Two-electron density-matrix bounds for NaGeH₃ with Ge–H at 1.9 Å, (6e, 9o)

The model geometry is C3v, with these bond lengths in Å: Na–Ge 2.76; each Ge–H 1.56. Angle: H1–Ge–H2 101°. From there Ge–H1, Ge–H2 and Ge–H3 are set to 1.9 Å, the pieces moving rigidly. H is the Coulomb Hamiltonian of 6 electrons in the 9 natural orbitals of a ¹A′ CASSCF/cc-pVDZ solution, with 20 inner orbitals (15 a′, 5 a″) kept full. This finite model is defined by its integrals in double precision, and its lower bounds say nothing about the continuum.

Orbitals (Cs labels; main atomic weights; outer means beyond the valence shells):
1 (a′): σ(Ge–H); H 1s 49%, Ge 4p 36%
2 (a′): σ(Ge–H1); H1 1s 40%, Ge 4p 39%
3 (a″): σ(Ge–H2, Ge–H3); H2/H3 1s 60%, Ge 4p 39%
4 (a′): σ*(Ge–H); H 1s 50%, Ge 4p 25%
5 (a′): σ*(Ge–H1); Ge 4p 57%, H1 1s 26%
6 (a″): σ*(Ge–H2, Ge–H3); Ge 4p 57%, H2/H3 1s 40%
7 (a′), 8 (a″), 9 (a′): outer

The determinant Φ with occupations |222000000⟩ lies at −2238.8524 hartree. E is H's lowest singlet eigenvalue, in millihartree (mEh) from there, and −E will be called the correlation energy. How closely does each positivity condition bound E, and what does it forbid?

Energy bounds are rounded outwards (lower ones down, upper ones up). The gaps and percentages that follow come from the printed numbers, and are rounded down where marked ≥.

⟨H⟩ is linear in the one- and two-electron density matrices (the moments), so its minimum under conditions that every state obeys is a lower bound, here certified in interval arithmetic. The minimizing moments are called the optimum. With annihilators a, occupations n = a†a and their total N, ⟨B†B⟩ ≥ 0 for any linear combination B of monomials aa (D), a†a† (Q) or a†a (G). For aaa (T1) or a†aa (T2), the three-electron terms cancel in ⟨B†B + BB†⟩ ≥ 0. The moments are spin-invariant, and obey the sum rules ⟨X(N − 6)⟩ = ⟨XS_z⟩ = 0 for X = 1 or a†a. So the 6 electrons form 6 singlet and 9 triplet pairs, and the 12 holes 21 and 45. The 918 distinct moments fill blocks of these sizes.
operators | A′ | A″
D, Q, spin 0 | 27 | 18
D, Q, spin 1 | 18 | 18
G, spin 0 | 45 | 36
G, spin 1 | 45 | 36
T1, spin 1/2 | 124 | 116
T1, spin 3/2 | 38 | 46
T2, spin 1/2 | 378 | 351
T2, spin 3/2 | 162 | 162

H couples Φ by V = 86 mEh to a function with occupations |112110000⟩ that lies Δ = 1047 above it, so those two alone reach about Δ/2 − √(V² + Δ²/4) = −7.0. Full CI (1,292 ¹A′ functions) gives a state Ψ with the leading weights |222000000⟩ 0.920, |112110000⟩ 0.010, |121101000⟩ 0.010, |202020000⟩ 0.0068, |220002000⟩ 0.0068, |211101000⟩ 0.0051 and occupations 1.953, 1.941, 1.941, 0.061, 0.042, 0.042, 0.007, 0.007, 0.005. Ψ proves E ≤ −79.1742 and is numerically exact, so a lower bound's gap to that is its own slack. Among cheaper upper bounds, CISD (102 functions) gives −75.1, CISDT (394 functions) gives −75.4 and CISDTQ (879 functions) gives −79.114.

In the ladder, Pauli caps each spin orbital at one electron. An eigenvalue is the least value of a condition's mean square over B with coefficients of norm 1, and the last column has those below −10⁻⁵ of the next two conditions, at each optimum.
conditions | E ≥ | gap | gap over −E | seconds | eigenvalues
D | −1036 | 956.8258 | 1209% | 0.3 | Q −1.1, G −2.3
D+Pauli | −1008 | 928.8258 | 1173% | 0.3 | Q −0.99, G −1.5
DQ | −169.0 | 89.8258 | 113% | 0.4 | G −0.52, T1 −0.10
DG | −83.80 | 4.6258 | 5.8% | 0.6 | Q −0.031, T1 −0.031
DQG | −82.62 | 3.4458 | 4.4% | 0.7 | T1 −0.0061, T2 −0.010
DQG+T1 | −81.038 | 1.8638 | 2.4% | 1.5 | T2 −0.0038
DQG+T2 | −79.2290 | 0.0548 | 0.069% | 19 | –
DQG+T1+T2 | −79.2287 | 0.0545 | 0.069% | 12 | –

D alone lets orbital 1 [σ(Ge–H)] hold 2.79 electrons, and Pauli closes 2.9% of the D gap.

The D+Pauli optimum violates Q, for example on orbitals 1 [σ(Ge–H)] and 2 [σ(Ge–H1)]. Take B₁ = a†₂↑a†₂↓ and B₂ = a†₁↑a†₂↓.
rounded mean of | Ψ | D+Pauli
B₁†B₁ = (1−n₂↑)(1−n₂↓) = 1 − n₂↑ − n₂↓ + n₂↑n₂↓ | 0.017 | 0.020
B₂†B₂ = (1−n₁↑)(1−n₂↓) = 1 − n₁↑ − n₂↓ + n₁↑n₂↓ | 0.008 | −0.128
B₁†B₂ = −(1 − n₂↓)a†₁↑a₂↑ | −0.006 | 0.413
The last column's −0.128 for B₂ is already impossible, and the cross term makes it worse. For B = B₁ − B₂, ⟨B†B⟩ = 0.020 − 0.128 − 2×0.413 = −0.934, against 0.037 in Ψ. In all, Q closes 90% of the D+Pauli gap. Imposing this 2×2 block alone gives E ≥ −950, or 6.9% of the gain from Q. All of Q on these 2 orbitals gives E ≥ −833, or 21% of that gain.

The DQ optimum violates G, for example on orbitals 1 [σ(Ge–H)], 2 [σ(Ge–H1)], 3 [σ(Ge–H2, Ge–H3)], 4 [σ*(Ge–H)], 5 [σ*(Ge–H1)] and 6 [σ*(Ge–H2, Ge–H3)]. Take B₁ = a†₄↓a₁↓, B₂ = a†₃↑a₆↑ and B₃ = a†₂↑a₅↑.
rounded mean of | Ψ | DQ
B₁†B₁ = n₁↓(1−n₄↓) = n₁↓ − n₁↓n₄↓ | 0.957 | 0.943
B₂†B₂ = (1−n₃↑)n₆↑ = n₆↑ − n₃↑n₆↑ | 0.013 | 0.023
B₃†B₃ = (1−n₂↑)n₅↑ = n₅↑ − n₂↑n₅↑ | 0.013 | 0.023
B₁†B₂ = a†₁↓a₄↓a†₃↑a₆↑ = a†₁↓a†₃↑a₆↑a₄↓ | −0.052 | −0.141
B₁†B₃ = a†₁↓a₄↓a†₂↑a₅↑ = a†₁↓a†₂↑a₅↑a₄↓ | −0.052 | −0.141
B₂†B₃ = a†₆↑a₃↑a†₂↑a₅↑ = −a†₂↑a†₆↑a₅↑a₃↑ | 0.006 | −0.007
For B = B₁ + 3B₂ + 3B₃, the last column gives ⟨B†B⟩ = 0.943 + 9×0.023 + 9×0.023 − 6×0.141 − 6×0.141 − 18×0.007 = −0.461, against 0.675 in Ψ. In all, G closes 96% of the DQ gap. Imposing this 3×3 block alone gives E ≥ −168.2, or 0.9% of the gain from G. All of G on these 6 orbitals gives E ≥ −146.2, or 26% of that gain.

The DG optimum violates Q, for example on orbitals 1 [σ(Ge–H)] and 4 [σ*(Ge–H)]. Take B₁ = a†₄↑a†₄↓ and B₂ = a†₁↑a†₁↓.
rounded mean of | Ψ | DG
B₁†B₁ = (1−n₄↑)(1−n₄↓) = 1 − n₄↑ − n₄↓ + n₄↑n₄↓ | 0.953 | 0.954
B₂†B₂ = (1−n₁↑)(1−n₁↓) = 1 − n₁↑ − n₁↓ + n₁↑n₁↓ | 0.008 | 0.002
B₁†B₂ = a₄↓a₄↑a†₁↑a†₁↓ = a†₁↑a†₁↓a₄↓a₄↑ | −0.070 | −0.087
In the last column the cross term's size exceeds the Cauchy–Schwarz limit √(0.954×0.002) = 0.044. For B = B₁ + 8B₂, ⟨B†B⟩ = 0.954 + 64×0.002 − 16×0.087 = −0.310, against 0.345 in Ψ. In all, Q closes 26% of the DG gap. Imposing this 2×2 block alone gives E ≥ −83.78, or 1.7% of the gain from Q. All of Q on these 2 orbitals gives E ≥ −83.77, or 2.5% of that gain.

The DQG optimum violates T1, for example on orbitals 1 [σ(Ge–H)], 4 [σ*(Ge–H)], 5 [σ*(Ge–H1)] and 6 [σ*(Ge–H2, Ge–H3)]. Take B₁ = a₅↓a₅↑a₁↑, B₂ = a₆↓a₆↑a₁↑ and B₃ = a₄↓a₄↑a₁↑ (braces are anticommutators).
rounded mean of | Ψ | DQG
{B₁†, B₁} = n₁↑n₅↑n₅↓ + (1−n₁↑)(1−n₅↑)(1−n₅↓) = 1 − n₁↑ − n₅↑ − n₅↓ + n₁↑n₅↑ + n₁↑n₅↓ + n₅↑n₅↓ | 0.02326 | 0.02366
{B₂†, B₂} = n₁↑n₆↑n₆↓ + (1−n₁↑)(1−n₆↑)(1−n₆↓) | 0.02326 | 0.02366
{B₃†, B₃} = n₁↑n₄↑n₄↓ + (1−n₁↑)(1−n₄↑)(1−n₄↓) | 0.01511 | 0.00890
{B₁†, B₂} = [n₁↑ + (1−n₁↑)]a†₅↑a†₅↓a₆↓a₆↑ = a†₅↑a†₅↓a₆↓a₆↑ | 0.00378 | 0.00691
{B₁†, B₃} = [n₁↑ + (1−n₁↑)]a†₅↑a†₅↓a₄↓a₄↑ = a†₅↑a†₅↓a₄↓a₄↑ | 0.00900 | 0.01192
{B₂†, B₃} = [n₁↑ + (1−n₁↑)]a†₆↑a†₆↓a₄↓a₄↑ = a†₆↑a†₆↓a₄↓a₄↑ | 0.00900 | 0.01192
For B = 2B₁ + 2B₂ − 5B₃, the last column gives ⟨B†B + BB†⟩ = 4×0.02366 + 4×0.02366 + 25×0.00890 + 8×0.00691 − 20×0.01192 − 20×0.01192 = −0.00974, against 0.23407 in Ψ. In all, T1 closes 46% of the DQG gap. Imposing this 3×3 block alone gains next to nothing. All of T1 on these 4 orbitals gains next to nothing.

The DQG optimum violates T2, for example on orbitals 4 [σ*(Ge–H)], 5 [σ*(Ge–H1)] and 6 [σ*(Ge–H2, Ge–H3)]. Take B₁ = a†₄↓a₆↑a₅↑, B₂ = a†₅↓a₆↑a₄↑ and B₃ = a†₆↓a₅↑a₄↑.
rounded mean of | Ψ | DQG
{B₁†, B₁} = (1−n₄↓)n₅↑n₆↑ + n₄↓(1−n₅↑)(1−n₆↑) = n₄↓ − n₄↓n₅↑ − n₄↓n₆↑ + n₅↑n₆↑ | 0.0139 | 0.0162
{B₂†, B₂} = n₄↑(1−n₅↓)n₆↑ + (1−n₄↑)n₅↓(1−n₆↑) | 0.0097 | 0.0090
{B₃†, B₃} = n₄↑n₅↑(1−n₆↓) + (1−n₄↑)(1−n₅↑)n₆↓ | 0.0097 | 0.0090
{B₁†, B₂} = −[n₆↑ + (1−n₆↑)]a†₅↑a†₅↓a₄↓a₄↑ = −a†₅↑a†₅↓a₄↓a₄↑ | −0.0090 | −0.0119
{B₁†, B₃} = [n₅↑ + (1−n₅↑)]a†₆↑a†₆↓a₄↓a₄↑ = a†₆↑a†₆↓a₄↓a₄↑ | 0.0090 | 0.0119
{B₂†, B₃} = −[n₄↑ + (1−n₄↑)]a†₆↑a†₆↓a₅↓a₅↑ = −a†₆↑a†₆↓a₅↓a₅↑ | −0.0038 | −0.0069
For B = 3B₁ + 2B₂ − 2B₃, the last column gives ⟨B†B + BB†⟩ = 9×0.0162 + 4×0.0090 + 4×0.0090 − 12×0.0119 − 12×0.0119 + 8×0.0069 = −0.0126, against 0.0171 in Ψ. In all, T2 closes 98% of the DQG gap. Imposing this 3×3 block alone gains next to nothing. All of T2 on these 3 orbitals gives E ≥ −82.57, or 1.5% of the gain from T2.

The DQG+T1 optimum violates T2, for example on orbitals 7, 8, 9 [outer]. Take B₁ = a†₈↓a₉↑a₈↑ and B₂ = a†₇↓a₉↑a₇↑.
rounded mean of | Ψ | DQG+T1
{B₁†, B₁} = n₈↑(1−n₈↓)n₉↑ + (1−n₈↑)n₈↓(1−n₉↑) = n₈↓ − n₈↑n₈↓ + n₈↑n₉↑ − n₈↓n₉↑ | 0.00103 | 0.00075
{B₂†, B₂} = n₇↑(1−n₇↓)n₉↑ + (1−n₇↑)n₇↓(1−n₉↑) | 0.00103 | 0.00075
{B₁†, B₂} = [n₉↑ + (1−n₉↑)]a†₇↓a†₈↑a₈↓a₇↑ = a†₇↓a†₈↑a₈↓a₇↑ | −0.00055 | −0.00089
In the last column the cross term's size exceeds the Cauchy–Schwarz limit √(0.00075×0.00075) = 0.00075. For B = B₁ + B₂, ⟨B†B + BB†⟩ = 0.00075 + 0.00075 − 2×0.00089 = −0.00028, against 0.00096 in Ψ. In all, T2 closes 97% of the DQG+T1 gap. Imposing this 2×2 block alone gains next to nothing. All of T2 on these 3 orbitals gains next to nothing.

The optima's moments, here and above, are uncertified. In this selection, n with no arrow counts both spins, and S is an orbital's spin.
rounded mean of | Ψ | DQG+T1+T2 | DQG+T1 | DQG | DQ
n₁ | 1.953 | 1.953 | 1.951 | 1.948 | 1.899
n₂, n₃ | 1.941 | 1.941 | 1.939 | 1.939 | 1.884
n₄ | 0.061 | 0.061 | 0.062 | 0.062 | 0.103
n₅, n₆ | 0.042 | 0.042 | 0.043 | 0.045 | 0.066
n₇, n₈ | 0.007 | 0.007 | 0.008 | 0.008 | 0.037
n₉ | 0.005 | 0.006 | 0.006 | 0.006 | 0.025
a†₅↑a†₅↓a₂↓a₂↑ | −0.084 | −0.084 | −0.089 | −0.097 | −0.161
a†₄↑a†₄↓a₁↓a₁↑ | −0.070 | −0.071 | −0.077 | −0.091 | −0.176
a†₄↑a†₄↓a₂↓a₂↑ | −0.064 | −0.064 | −0.064 | −0.062 | −0.058
S₄·S₅ | −0.012 | −0.012 | −0.012 | −0.012 | −0.008
S₁·S₂ | −0.011 | −0.011 | −0.010 | −0.008 | 0.001

So −79.2287 ≤ E ≤ −79.1742. CISD provably holds at least 75.1/82.62 ≥ 90.8% of the correlation energy by DQG, and 75.1/79.2287 ≥ 94.7% by DQG+T1+T2.